12 particles with the Coulomb repulsion 1/r in a periodic 2D cell

12 identical classical particles lie in a periodic cell of area 12, which is a 1 : √2 rectangle. They and their images interact by v(r) = 1/r, in a uniform neutralizing background. Enclose e₀, the least value of the energy per particle e.

Bounds, including those on the frustration, are rounded outwards (lower ones down, upper ones up). Gaps come from the printed bounds.

The edges are 2.913, 4.12, and the wave exp(2πik·x) with indices (n₁ n₂) has k² = q/16.971, where q = 2n₁² + n₂². Take Ewald's split v = s + w with s = erfc(√π r)/r, and let a hat denote the Fourier transform. Then e = b + ½ Σ s(r) + ½ Σ m ŵ(k). The first sum is over a particle's partners and images, averaged over particles, and the second over k ≠ 0, with m = |Σ exp(2πik·x)|²/144. The constant is b = [−ŝ(0) − w(0)]/2 = −2. Both sums are nonnegative, and a particle's own images give 9.76×10⁻¹⁴, so e₀ ≥ −2.0000.

A Bravais lattice fits if its reciprocal basis has integer indices with determinant ±12. The best found are:
basis | q | first three r (partners) | ½ Σ s | ½ Σ m ŵ | e, at most
(1 4) (3 0) | 18, 18 | 1.03 (4), 1.189 (2), 1.682 (2) | 0.02153 | 0.02153 | −1.9569
(0 4) (3 2) | 16, 22 | 0.971 (2), 1.139 (4), 1.784 (4) | 0.0230 | 0.0230 | −1.9540
(0 4) (3 1) | 16, 19 | 0.971 (2), 1.058 (2), 1.261 (2) | 0.02423 | 0.02423 | −1.9515
(2 3) (2 −3) | 17, 17 | 1.001 (4), 1.373 (2), 1.456 (2) | 0.02481 | 0.02481 | −1.9503
None of 304 numerical descents beats the first.

Following Delsarte and Yudin, move a function g(x) = Σ g_k cos(2πk·x)/12 from the first sum to the second. Both stay nonnegative if g lies below s summed over images and g_k ≥ −ŵ(k), and the bound rises by [g₀ − g(0)]/2. Linear programs find g, and Taylor bounds on boxes prove the inequality. Gaps are relative to the 0.0431 between b and the upper bound. Unused waves have g_k = 0, so their ½ Σ m ŵ is dropped, which is listed for the best trial on the same scale. The relaxed (dual) optimum can give an unused wave an impossible m ≤ −0.002, and the first with k² < 5.5 is named.
q up to | waves | lower bound | gap | dropped | violated | seconds
4 | 10 | −1.9949 | 88% | 50% | m(1 2) = −0.58 | 0.1
11 | 26 | −1.9823 | 59% | 50% | m(2 2) = −0.24 | 0.1
19 | 46 | −1.9662 | 22% | 5.6% | m(3 3) = −0.015 | 0.2
38 | 88 | −1.9588 | 4.4% | under 0.1% | m(4 3) = −0.038 | 0.2
57 | 132 | −1.9584 | 3.5% | under 0.1% | m(0 9) = −0.12 | 0.5
83 | 190 | −1.9584 | 3.5% | under 0.1% | – | 0.6
So −1.9584 ≤ e₀ ≤ −1.9569.

Some waves of the best certificate, with m averaged over those related by symmetry (uncertified; 0 means zero within the solvers' tolerance):
indices | number | q | k | ŵ | ŵ + g_k | m, relaxed | m, trial
(0 1) | 2 | 1 | 0.243 | 2.24 | 2.28 | 0 | 0
(1 0) | 2 | 2 | 0.343 | 1.13 | 1.17 | 0 | 0
(1 1) | 4 | 3 | 0.420 | 0.694 | 0.712 | 0 | 0
(0 2) | 2 | 4 | 0.485 | 0.461 | 0.464 | 0 | 0
(1 2) | 4 | 6 | 0.595 | 0.229 | 0.220 | 0 | 0
(2 0) | 2 | 8 | 0.687 | 0.124 | 0.107 | 0 | 0
(0 3) | 2 | 9 | 0.728 | 0.0933 | 0.0726 | 0 | 0
(2 1) | 4 | 9 | 0.728 | 0.0933 | 0.0741 | 0 | 0
(1 3) | 4 | 11 | 0.805 | 0.0541 | 0.0355 | 0 | 0
(2 2) | 4 | 12 | 0.841 | 0.0417 | 0.0222 | 0 | 0
(0 4) | 2 | 16 | 0.971 | 0.0154 | 0.00080 | 0 | 0
(2 3) | 4 | 17 | 1.001 | 0.0121 | 0 | 0.16 | 0
(1 4) | 4 | 18 | 1.030 | 0.00955 | 0 | 0.38 | 0.50
(3 0) | 2 | 18 | 1.030 | 0.00955 | 0 | 0.27 | 1
(3 1) | 4 | 19 | 1.058 | 0.00756 | 0 | 0.27 | 0
(3 2) | 4 | 22 | 1.139 | 0.00379 | 0 | 0.15 | 0
(2 4) | 4 | 24 | 1.189 | 0.00242 | 0 | 0.36 | 0.50
(0 5) | 2 | 25 | 1.214 | 0.00193 | 0 | 0.18 | 0
(1 5) | 4 | 27 | 1.261 | 0.00124 | 0.00065 | 0 | 0
(3 3) | 4 | 27 | 1.261 | 0.00124 | 0.00098 | 0 | 0
(4 4) | 4 | 48 | 1.682 | 1.48×10⁻⁵ | 3.9×10⁻⁵ | 0 | 0.50
Over all waves, and from unrounded values, the trial's ½ Σ (ŵ + g_k) m is 3% of the gap, with 3% from (4 4), and its pairs' s − g is the rest.

The infinite triangular crystal has e = −1.96052. This cell provably frustrates it, by between 0.0021 and 0.0037 per particle.